Order of two Bloch levels at Γ in a square lattice with plane group p4gm

A particle in the infinite continuum has H = −∇² + V, with

V = 1.5 C₁ − 0.8 C₂ + C₃
C₁ = cos x cos y
C₂ = cos 2x + cos 2y
C₃ = sin 2x sin y − sin x sin 2y

Lengths are in units of a/2π and energies of (2πħ/a)²/2m, for a square of side a. Reciprocal vectors G = (h, j) have integer entries, and |G|² = h² + j².

At Bloch vector k = (0, 0), sector A is even under (x, y) → (−y + π, −x + π), and odd under (−x + π, y + π). Sector B is odd under (−x + π, y + π) and (y + π, x + π). Bound their lowest levels, E_A and E_B, and Δ = E_B − E_A.

Bounds are rounded outwards (lower ones down, upper ones up). Percentages, and bounds on Δ for this V, come from the printed numbers.

Term by term V ≥ −(1.5×1 + 0.8×2 + 1×2) = −5.1, and subdividing the cell proves V ≥ v = −3.11.

Sector A has symmetrized waves of kinetic energy 1, 2, 5, …, of which ten are needed.

function | kinetic energy t | mean square
f₁ = cos x − cos y | 1 | 1
f₂ = sin x sin y | 2 | 1/4
f₃ = cos 2x cos y − cos x cos 2y | 5 | 1/2
f₄ = sin 2x sin 2y | 8 | 1/4
f₅ = cos 3x − cos 3y | 9 | 1
f₆ = sin 3x sin y + sin x sin 3y | 10 | 1/2
f₇ = cos 3x cos 2y − cos 2x cos 3y | 13 | 1/2
f₈ = cos 4x cos y − cos x cos 4y | 17 | 1/2
f₉ = sin 3x sin 3y | 18 | 1/4
f₁₀ = sin 4x sin 2y + sin 2x sin 4y | 20 | 1/2

C₁f₁ = −(1/2) f₁ + (1/2) f₃
C₂f₁ = (1/2) f₁ − f₃ + (1/2) f₅
C₃f₁ = f₂ − f₄ + (1/2) f₆
Vf₁ = −1.15 f₁ + f₂ + 1.55 f₃ − f₄ − 0.4 f₅ + 0.5 f₆
C₁f₃ = (1/4) f₁ − (1/4) f₃ + (1/4) f₅ + (1/4) f₇
C₂f₃ = −(1/2) f₁ + (1/2) f₃ − (1/2) f₇ + (1/2) f₈
C₃f₃ = (1/2) f₂ − (1/2) f₉ + (1/4) f₁₀
Vf₃ = 0.775 f₁ + 0.5 f₂ − 0.775 f₃ + 0.375 f₅ + 0.775 f₇ − 0.4 f₈ − 0.5 f₉ + 0.25 f₁₀

So f₁ has energy θ = 1 − 1.15 = −0.15, and squared couplings (after normalization) w₂ = 1²/4 = 0.25, w₃ = 1.55²/2 = 1.20125, w₄ = 1²/4 = 0.25, w₅ = 0.4² = 0.16 and w₆ = 0.5²/2 = 0.125. Orthogonal to f₁ and f₃, H ≥ t + v ≥ 2 − 3.11 = −1.11. So E = −1.35 is a lower bound if the Schur complement of H − E on f₁ and f₃ is nonnegative. Each other function lowers that by at most the product of its couplings over t + v − E, which leaves [[a, b], [b, c]], with
a = 1.2 − 0.25/0.24 − 0.25/6.24 − 0.16/7.24 − 0.125/8.24 ≥ 0.08
c = 2.7875 − 0.0625/0.24 − 0.140625/7.24 − 0.3003125/11.24 − 0.08/15.24 − 0.0625/16.24 − 0.03125/18.24 ≥ 2.47
|b| = |0.775 − 0.125/0.24 + 0.15/7.24| ≤ 0.275
As a > 0 and ac ≥ b², E_A ≥ −1.35. From above, f₁ + u f₃ has energy (−0.15 + 1.55 u + 2.1125 u²)/(1 + 0.5 u²), and u = −0.33 gives E_A ≤ −0.40.

Sector B starts at t = 1, 5, 9, …, of which nine are needed.

function | t | mean square
g₁ = cos x + cos y | 1 | 1
g₂ = cos 2x cos y + cos x cos 2y | 5 | 1/2
g₃ = cos 3x + cos 3y | 9 | 1
g₄ = sin 3x sin y − sin x sin 3y | 10 | 1/2
g₅ = cos 3x cos 2y + cos 2x cos 3y | 13 | 1/2
g₆ = cos 4x cos y + cos x cos 4y | 17 | 1/2
g₇ = sin 4x sin 2y − sin 2x sin 4y | 20 | 1/2
g₈ = cos 5x + cos 5y | 25 | 1
g₉ = sin 5x sin y − sin x sin 5y | 26 | 1/2

C₁g₁ = (1/2) g₁ + (1/2) g₂
C₂g₁ = (1/2) g₁ + g₂ + (1/2) g₃
C₃g₁ = (1/2) g₄
Vg₁ = 0.35 g₁ − 0.05 g₂ − 0.4 g₃ + 0.5 g₄
C₁g₃ = (1/2) g₂ + (1/2) g₆
C₂g₃ = (1/2) g₁ + g₅ + (1/2) g₈
C₃g₃ = −(1/2) g₇ + (1/2) g₉
Vg₃ = −0.4 g₁ + 0.75 g₂ − 0.8 g₅ + 0.75 g₆ − 0.5 g₇ − 0.4 g₈ + 0.5 g₉

Here θ = 1 + 0.35 = 1.35, and w₂ = 0.05²/2 = 0.00125, w₃ = 0.4² = 0.16 and w₄ = 0.5²/2 = 0.125. Keeping g₁ and g₃, with E = 1.3064 below 5 − 3.11:
a = 0.0436 − 0.00125/0.5836 − 0.125/5.5836 ≥ 0.01907
c = 7.6936 − 0.28125/0.5836 − 0.32/8.5836 − 0.28125/12.5836 − 0.125/15.5836 − 0.16/20.5836 − 0.125/21.5836 ≥ 7.13046
|b| = |−0.4 + 0.01875/0.5836| ≤ 0.36788
As a > 0 and ac ≥ b², E_B ≥ 1.3064. From above, g₁ + u g₃ has energy (1.35 − 0.8 u + 9 u²)/(1 + u²), and u = 0.052 gives E_B ≤ 1.3292.

So far 1.7064 ≤ Δ ≤ 2.6792, which already puts A lower. Now let P project on a sector's n functions of least kinetic energy, listed above or not. Ritz's upper bound ignores the rest. Schur's lower bound keeps the couplings to them, but lowers V to −3.11 among them. Aronszajn's lowers W = V + 3.11 ≥ 0 to WP(PWP)⁻¹PW, and also bounds the second level, which Temple's inequality needs.

sector | n | Ritz (upper) | Schur | Aronszajn | Temple | (upper − best lower)/splitting | time
A | 1 | −0.15 | −1.42 | −1.24 | no bound | 59% | 3 ms
A | 3 | −0.460 | −0.571 | −0.560 | −0.699 | 5.4% | 3 ms
A | 7 | −0.5331 | −0.5356 | −0.5355 | −0.5458 | 0.13% | 3 ms
A | 16 | −0.5351997 | −0.5352011 | −0.5352011 | −0.5352168 | 7.6×10⁻⁵% | 4 ms
B | 1 | 1.350 | 1.290 | 1.291 | 0.822 | 3.2% | 2 ms
B | 3 | 1.330 | 1.306 | 1.306 | 1.292 | 1.3% | 2 ms
B | 7 | 1.315161 | 1.315091 | 1.315092 | 1.314735 | 0.0037% | 2 ms
B | 16 | 1.31510075 | 1.31510072 | 1.31510072 | 1.31510051 | 1.6×10⁻⁶% | 2 ms

Hence 1.85030042 ≤ Δ ≤ 1.85030185, and A is lower. Among all the levels at this k (uncertified), E_A is band 2 and E_B is band 5.

First-order perturbation theory gives Δ = 1.5. Second order gives −0.15 − 0.25/1 − 1.20125/4 − 0.25/7 − 0.16/8 − 0.125/9 ≈ −0.76992 for A, which is provably too low, by about 13% of |Δ|. For B it gives 1.35 − 0.00125/4 − 0.16/8 − 0.125/9 ≈ 1.31580, which is provably too high, by about 0.038% of |Δ|.

With λV in place of V, the two unrounded second-order sums predict Δ ≈ 1.5 λ + 0.5857 λ².

λ | predicted | certified Δ
−1 | −0.914 | [−0.174, −0.173]
0.25 | 0.412 | [0.405, 0.406]
0.5 | 0.896 | [0.855, 0.856]
1 | 2.09 | [1.85, 1.86]
2 | 5.34 | [4.06, 4.07]
4 | 15.4 | [8.51, 8.52]